The magnetization curve of the spin-1 Heisenberg comb

Each cell n ∈ ℤ has spins aₙ and bₙ of length 1 (ħ = 1), and

H = H₀ − h Sᶻ_total, with H₀ = Σₙ [−aₙ·aₙ₊₁ + aₙ·bₙ].

Bound M, the ground state's Sᶻ per cell, for h ≥ 0.

Bounds on energies, M and h are rounded outwards (lower ones down, upper ones up). Widths come from the printed bounds.

Let e(h) be the ground-state energy per cell. At h = 1.2, the translates of

K = −0.8 a₁·a₂ − 0.2 a₂·a₃ + 0.4 a₁·b₁ + 0.6 a₂·b₂ − 0.5 aᶻ₁ − 0.7 aᶻ₂ − 0.5 bᶻ₁ − 0.7 bᶻ₂

add up to H. The lowest sectors of K begin at −2.802 for total Sᶻ = 0 (51 states), −2.919 for 1 (45), −2.9763 for 2 (30) and −2.969 for 3 (15). So e(1.2) ≥ −2.977.

Below, L ≤ e comes in the same way from clusters of up to seven spins, with optimized weights. These are separate certificates, which are not printed, and L(1.2) = −2.95 improves on the bound from K. A matrix-product state with ⟨H₀⟩ ≤ ε and magnetization m (both rounded safely) gives e ≤ U = ε − hm, rounded up. Reversing all spins shows that M ≥ 0 for h > 0. A ground state at h is a trial state at h′, so (h′ − h)M ≤ U(h) − L(h′), and the best h′ on each side gives the last column. A cluster certificate proves M = 2 for h > 2.001.

h | ε | m | U | L | proved M
0 | −2.4683 | 0 | −2.4683 | −2.512 | within ±0.19
0.2 | −2.4629 | 0.0284 | −2.4685 | −2.52 | 0 to 0.31
0.4 | −2.4181 | 0.1788 | −2.4896 | −2.542 | 0 to 0.46
0.6 | −2.3361 | 0.3421 | −2.5413 | −2.59 | 0.05 to 0.62
0.8 | −2.2094 | 0.5228 | −2.6276 | −2.671 | 0.21 to 0.81
1 | −2.0361 | 0.7152 | −2.7513 | −2.788 | 0.40 to 1.00
1.2 | −1.8212 | 0.9106 | −2.9139 | −2.95 | 0.62 to 1.17
1.4 | −1.5732 | 1.1012 | −3.1148 | −3.148 | 0.82 to 1.33
1.6 | −1.2382 | 1.3242 | −3.3569 | −3.38 | 1.04 to 1.54
1.8 | −0.7824 | 1.5917 | −3.6474 | −3.663 | 1.33 to 1.77
2 | 0.00001 | 2 | −3.99999 | −4.00001 | 1.68 to 2
2.2 | 0 | 2 | −4.4 | −4.4 | 2

The trial magnetization rises at every step of this grid until it saturates.

At h = 1, the rows 0.8 and 1.2 give (−2.671 + 2.7513)/0.2 ≤ M ≤ (−2.7513 + 2.95)/0.2. That interval depends on the cluster (a run of sites in the order a₁, b₁, a₂, …) as follows. The row a₁…a₃ beats the −2.977 of K on the same cluster, because K has simple weights in place of the optimal ones.

best of up to three clusters of each length, by the sum of both L | L(0.8) | L(1.2) | M(1) | width, as a part of saturation | time
a₁b₁a₂ | −2.815 | −3.053 | 0 to 1.51 | 76% | 0.08 s
a₁…b₂ | −2.751 | −3.008 | 0.001 to 1.29 | 64% | 0.07 s
a₁…a₃ | −2.704 | −2.976 | 0.23 to 1.13 | 45% | 0.3 s
a₁…b₃ | −2.676 | −2.959 | 0.37 to 1.04 | 34% | 0.5 s
first table (up to 7 spins) | −2.671 | −2.95 | 0.40 to 1.00 | 30% | 2 s

The rounded table can't prove an exactly flat plateau, but it limits how wide one can be. A state of magnetization M has ⟨H₀⟩ ≥ L + hM for every row of the first table. To be a ground state it must lie at or below every trial energy, which is possible only between the fields listed here for chosen values of M.

M | ⟨H₀⟩ ≥ | lowest h | highest h
0 | −2.512 | 0 | (−2.3361 + 2.512)/0.3421 ≤ 0.52
1 | −1.748 | (−1.748 + 2.0361)/(1 − 0.7152) ≥ 1.01 | (−1.2382 + 1.748)/(1.3242 − 1) ≤ 1.58